Closed-walk bounds for the Kitaev model on a modulated honeycomb lattice, K = (1, 2, 3)

Spins 1/2, with their three Pauli matrices Γ, sit on an infinite honeycomb lattice with a periodic pattern of couplings. Its 2D cell has eight sites (A1 to A3, B, C1 to C3, D), and C1(−1,1) is C1 shifted by (−1,1) cells. Each cell's twelve bonds form three symmetry classes:
class 1, K₁ = 1: A1–B, A2–B, A3–B (making three-arm stars)
class 2, K₂ = 2: A1–C1, A1–C2, A2–C1(−1,1), A2–C3(0,1), A3–C2(−1,0), A3–C3 (making hexagons)
class 3, K₃ = 3: C1–D, C2–D(0,1), C3–D (making three-arm stars)
A site uses a different Γ for each of its bonds in H = Σ K ΓᵢΓⱼ. Bound the ground-state energy per site, e, without assuming a flux sector.

Bounds are rounded outwards (lower ones down, upper ones up), and any percentage after “over” down. Gaps come from the printed bounds.

Kitaev's mapping turns H into free Majorana fermions with conserved bond signs uᵢⱼ = −uⱼᵢ = ±1. For the best signs, e = −⟨|ε|⟩/2, averaged over the eigenvalues ε of Mᵢⱼ = iKuᵢⱼ. Row sums show |ε| ≤ 9. The moments μₙ = ⟨εⁿ⟩ count closed walks, and odd loops cancel against their reverses. Let w₁, w₂, w₃, w₄, w₅ be the mean product of iu around these loops, from −1 (π flux) to 1:
w₁: A1–B–A3–C3–D–C1, three hexagons a cell
w₂: A1–C1–A2(1,−1)–C3(1,0)–A3(1,0)–C2, one hexagon a cell
w₃: A1–C1–D–C3–A3–B–A2–C3(0,1)–D(0,1)–C2, three decagons a cell
w₄: A1–B–A3–C3–D–C1–A2(1,−1)–C3(1,0)–A3(1,0)–C2, six decagons a cell
w₅: A1–B–A2–C3(0,1)–D(0,1)–C1(0,1)–A2(1,0)–B(1,0)–A3(1,0)–C2, three decagons a cell
With ΣK² = 9 at A1, 3 at B, 17 at C1 and 27 at D,
  μ₂ = 27/2
  μ₄ = 753/2
  μ₆ = 25275/2 + 162w₁ + 96w₂
  μ₈ = 904929/2 + 11664w₁ + 6912w₂
  μ₁₀ = 33280587/2 + 627210w₁ + 393120w₂ + 9720w₃ + 8640w₄ + 1080w₅

Cauchy–Schwarz gives e ≥ −√μ₂/2 ≥ −1.8372. An even polynomial that touches t = |ε| from above at 2 and 6 uses more:
  10944 + 3760t² − 92t⁴ + t⁶ − 12288t = (t − 2)²(t − 6)²(76 + 16t + t²) ≥ 0.
Averaging gives 12288⟨|ε|⟩ ≤ 79407/2 + 162w₁ + 96w₂, which is at most 79923/2, at w₁ = 1 and w₂ = 1. So e ≥ −26641/16384 > −1.6261.

For a trial sector, take u = 1 along each bond as listed. Then w₁ = 1, w₂ = 1, w₃ = 1, w₄ = 1 and w₅ = 1, and this sector has μ₄ = 753/2 and μ₆ = 25791/2. Hölder's inequality gives e ≤ −√(μ₂³/μ₄)/2 ≤ −1.2781, and polynomials under |ε| of degree 8, 12, 16 and 60 give −1.4827, −1.5261, −1.5556 and −1.5799. An uncertified band sum is −1.5807.

Any even polynomial above |ε| on [0, 9] bounds e from below once every loop is given its worst flux. A linear program picks one of each degree, and Sturm's theorem checks it. The last two columns describe the uncertified optimum, and like the gap they use the loop relations.
degree | loop types | e ≥ | with loop relations | relative gap to −1.5799 | touches at t | w₁, w₂, w₃, w₄
2 | 0 | −1.8372 | −1.8372 | 16% | 3.7 | –
4 | 0 | −1.7470 | −1.7470 | 11% | 3.3, 9.0 | –
6 | 2 | −1.6247 | −1.6247 | 2.8% | 2.2, 6.0 | 1, 1
8 | 2 | −1.6184 | −1.6184 | 2.4% | 2.1, 5.9, 9.0 | 1, 1
10 | 5 | −1.5994 | −1.5994 | 1.2% | 1.7, 4.1, 6.2 | 1, 1, 1, 1
12 | 9 | −1.5970 | −1.5965 | 1.1% | 1.7, 3.9, 6.2, 9.0 | 1, 1, 1, 1
14 | 22 | −1.5915 | −1.5895 | 0.61% | 1.4, 3.3, 5.7, 6.4 | 1, 1, 1, 1
16 | 39 | −1.5911 | −1.5889 | 0.57% | 1.4, 3.2, 5.6, 6.4, 9.0 | 1, 1, 1, 1
18 | 111 | −1.5902 | −1.5854 | 0.35% | 1.2, 2.6, 4.0, 5.9, 6.5 | 1, 1, 1, 1
The 6207 loop relations at degree 18 are among the linear inequalities that follow when two loops' signs fix that of a third.

The best lower bound is the table's entry for degree 18 with loop relations, from a separate polynomial that isn't printed. So −1.5854 ≤ e ≤ −1.5799. At degree 18 with the loop relations, w₁ ≤ 0.72 would force e ≥ −1.5796, so over 86% of those hexagons have zero flux; and w₂ ≤ 0.55 would force e ≥ −1.5797, so over 77% of those hexagons have zero flux; and w₃ ≤ 0.52 would force e ≥ −1.5798, so over 76% of those decagons have zero flux. Only w₁, w₂ and w₃ were tested in this way.